A four-state model of the dipole moment μ_z of the propargyl radical, bounded by hand

The propargyl radical, H₂CCCH, is planar (yz), with C–C′–C″–H′ in that order along the twofold axis z. It has C–H = 1.09 Å, C–C′ = 1.37 Å, C′–C″ = 1.23 Å, C″–H′ = 1.07 Å and ∠HCC′ = 121°. Take the Coulomb Hamiltonian Ĥ of 5 electrons (16 more are frozen) in 10 orbitals: 1b₁² 2b₂² 2b₁¹ of Hartree–Fock (ROHF) in cc-pVDZ, and the 7 virtual combinations closest to the STO-3G space. A is the dipole moment μ_z, Σqz over all charges q, about the centre of nuclear charge (in D).

Keep only the ROHF determinant Φ and the normalized parts 1b₁ 2b₂ → 3b₂ 3b₁ of ĤΦ, 1b₁ → 2b₁ of AΦ and 2b₂² → 3b₂² of ĤΦ. In that order, rounding defines a finite model. With rows separated by semicolons, the energy above Φ's, in 0.01 Eh, is
H = [0, 16, 0, 12; 16, 110, −4, 15; 0, −4, 25, 0; 12, 15, 0, 78],
and A = −0.33 + 0.1B, with
B = [0, 0, 35, 0; 0, 7, 0, 0; 35, 0, 62, 0; 0, 0, 0, 12].
Enclose ⟨B⟩ in the lowest eigenvector ψ of H, whose eigenvalue is E₀. Bounds are rounded outwards.

The bounds on s² and 2sΔ, and the second proof's energy U, are rounded up before they are used. Widths and the percentage come from the printed numbers.

Without its first row and column, H has Gershgorin discs that start at 110 − 4 − 15 = 91, 25 − 4 = 21 and 78 − 15 = 63. By interlacing, its second eigenvalue is at least β = 21. The discs of B give −35 ≤ B ≤ 97. A trial vector with mean energy U and variance σ² is within an angle of ψ whose sine s obeys s² ≤ σ²/(σ² + (β − U)²). If B has mean b and variance Δ² in it, splitting ψ along and across it gives b − 2sΔ − s²(b + 35) ≤ ⟨B⟩ ≤ b + 2sΔ + s²(97 − b).

Φ itself has U = b = 0, σ² = 16² + 12² = 400 and Δ² = 35² = 1225. So s² ≤ 400/(400 + 21²) ≈ 0.476, 2sΔ ≤ 48.3, and ⟨B⟩ lies in [−65, 95].

First-order perturbation theory gives (1, −16/110, 0/25, −12/78), and 20 times that rounds to v = (20, −3, 0, −3). Then v·v = 418, Hv = (−84, −55, 12, −39) and Bv = (0, −21, 700, −36), so U = −1398/418 ≈ −3.3445, σ² = 11746/418 − U² ≈ 16.915, b = 171/418 ≈ 0.409 and Δ² = 491737/418 − b² ≈ 1176. So s² ≤ 16.915/(16.915 + 24.344²) ≈ 0.0278, 2sΔ ≤ 11.5, and ⟨B⟩ lies in [−13, 15].

Correcting each entry but the first by its residual over H_ii − U gives (20, −3 + 65/113.3, −12/28.3, −3 + 49/81.3), and 5 times that rounds to v = (100, −12, −2, −12). Then v·v = 10292, Hv = (−336, 108, −2, 84) and Bv = (−70, −84, 3376, −144), so U = −35900/10292 ≈ −3.488146, σ² = 131620/10292 − U² ≈ 0.62141, b = −11016/10292 ≈ −1.070 and Δ² = 11430068/10292 − b² ≈ 1109. So s² ≤ 0.62141/(0.62141 + 24.488²) ≈ 0.00104, 2sΔ ≤ 2.15, and ⟨B⟩ lies in [−3.3, 1.2].

A second proof needs no gap. If H + λB − L is positive, its mean in ψ gives λ⟨B⟩ ≥ L − E₀ ≥ L − U, with U = −3.4881 from the last v. Each L is just under the lowest eigenvalue of H + λB, found numerically, at the best of 12 round λ of each sign. For λ = 0.01 and L = −3.5062 that matrix is [3.5062, 16, 0.35, 12; 16, 113.5762, −4, 15; 0.35, −4, 29.1262, 0; 12, 15, 0, 81.6262]. Eliminating from the last row up, exactly but shown rounded, leaves [1.74206, 13.79483, 0.35; 13.79483, 110.81973, −4; 0.35, −4, 29.1262], then [1.73785, 13.84289; 13.84289, 110.2704], and finally 1.73785 − 13.84289²/110.2704 ≈ 7×10⁻⁵. All pivots are positive, so ⟨B⟩ ≥ (−3.5062 + 3.4881)/0.01 = −1.81.

For λ = −0.01 and L = −3.4886 that matrix is [3.4886, 16, −0.35, 12; 16, 113.4186, −4, 15; −0.35, −4, 27.8686, 0; 12, 15, 0, 81.3686]. Eliminating from the last row up, exactly but shown rounded, leaves [1.71888, 13.78784, −0.35; 13.78784, 110.65341, −4; −0.35, −4, 27.8686], then [1.71448, 13.73761; 13.73761, 110.07928], and finally 1.71448 − 13.73761²/110.07928 ≈ 6×10⁻⁵. All pivots are positive, so ⟨B⟩ ≤ (−3.4886 + 3.4881)/(−0.01) = 0.05.

The second proof's interval is 2.4 times narrower than the first proof's best. Together they put ⟨B⟩ in [−1.81, 0.05], and this model's ⟨A⟩ in [−0.511, −0.325] D. Diagonalization (uncertified) gives E₀ = −3.4934, a second eigenvalue of 24.8 against β = 21, and ⟨B⟩ = −0.888, of whose size the width is 209%. With all ²B₁ states of these orbitals, ⟨A⟩ would be −0.21; the bounds cover neither the truncation nor the rounding.